Inner projections for two anyons with statistics parameter 1/5 in a trap, with dipolar repulsion

Two anyons in a plane gain the phase exp(iπα), α = 1/5, on exchange, and their wavefunction vanishes at contact. They have H = ½(p₁² + p₂² + r₁² + r₂²) + V in oscillator units, with V = 5/r³ at distance r. E is the lowest level with relative angular momentum α and an unexcited centre of mass.

Bounds are rounded outwards (lower ones down, upper ones up). Gaps come from the printed numbers.

Write the state as f(r) times the free r^(1/5) exp(−r²/4). On f, H = 11/5 + K + V, and means ⟨…⟩ have the weight r^(7/5) exp(−r²/2). Here Krᵏ = k rᵏ − k(k + 2/5) rᵏ⁻², so Kr = −(7/5)/r + r and Kr² = −24/5 + 2r². Its levels are 0, 2, 4, … ⟨Krᵏ⟩ = 0 and ⟨r⟩ = μ = √2 Γ(17/10)/Γ(6/5) ≈ 1.399535 give ⟨r⁻¹⟩ = (5/7)μ, ⟨r²⟩ = 12/5, ⟨r³⟩ = (17/5)μ, ⟨r⁴⟩ = 264/25, ⟨r⁵⟩ = (459/25)μ, ⟨r⁶⟩ = 8448/125 and ⟨r⁷⟩ = (16983/125)μ.

Schwarz's inequality gives V ≥ |g⟩⟨g|/⟨g²/V⟩ for any g. Choosing g = (K − ε)f makes this weaker repulsion solvable: it lifts as many of K's levels above ε as the quadratic form G = ⟨fg⟩ + ⟨g²/V⟩ has negative directions. Try f = 1, with Kf = 0 and 1/V = r³/5:
⟨r³f²⟩ = ⟨r³⟩ = (17/5)μ.
So G ≈ 0.95168ε² − ε, negative from 0 to 1.051. Hence E − 11/5 ≥ 1.050.

At ε = 1.533, one level must be lifted:
f = 1 − 2r − 1.5r²
g = 2.8/r + 5.667 + 1.066r − 0.7005r²
⟨fg⟩ ≈ ⟨2.8/r + 0.067 − 14.468r − 11.333r² − 0.198r³ + 1.05075r⁴⟩ ≈ −34.4278
⟨g²/V⟩ ≈ ⟨1.568r + 6.34704r² + 7.616898r³ + 1.631849r⁴ − 1.360622r⁵ − 0.2986932r⁶ + 0.09814005r⁷⟩ ≈ 34.4164.
G ≈ −0.0114 < 0, so E − 11/5 ≥ 1.533. Bazley's projection on 1, 2, 4, 8 and 16 of K's eigenfunctions gives 1.050, 1.502, 1.5536, 1.5549 and 1.5557.

Building f from the first n of 1, r, r², …, with Rayleigh–Ritz in r, r², r³, …, encloses E − 11/5. Gaps are relative to V's shift of this level, about 1.56.
n | lower | upper | gap | time
2 | 1.39 | 1.57 | 12% | 9 ms
3 | 1.533 | 1.560 | 1.7% | 10 ms
4 | 1.5530 | 1.5593 | 0.40% | 10 ms
6 | 1.55656 | 1.55734 | 0.050% | 20 ms
8 | 1.55660 | 1.55682 | 0.014% | 30 ms
12 | 1.556767 | 1.556783 | 0.0010% | 60 ms
16 | 1.5567752 | 1.5567768 | 0.00010% | 0.10 s
24 | 1.556775739 | 1.556775789 | 3.2×10⁻⁶% | 0.25 s
So 3.756775739 ≤ E ≤ 3.756775789.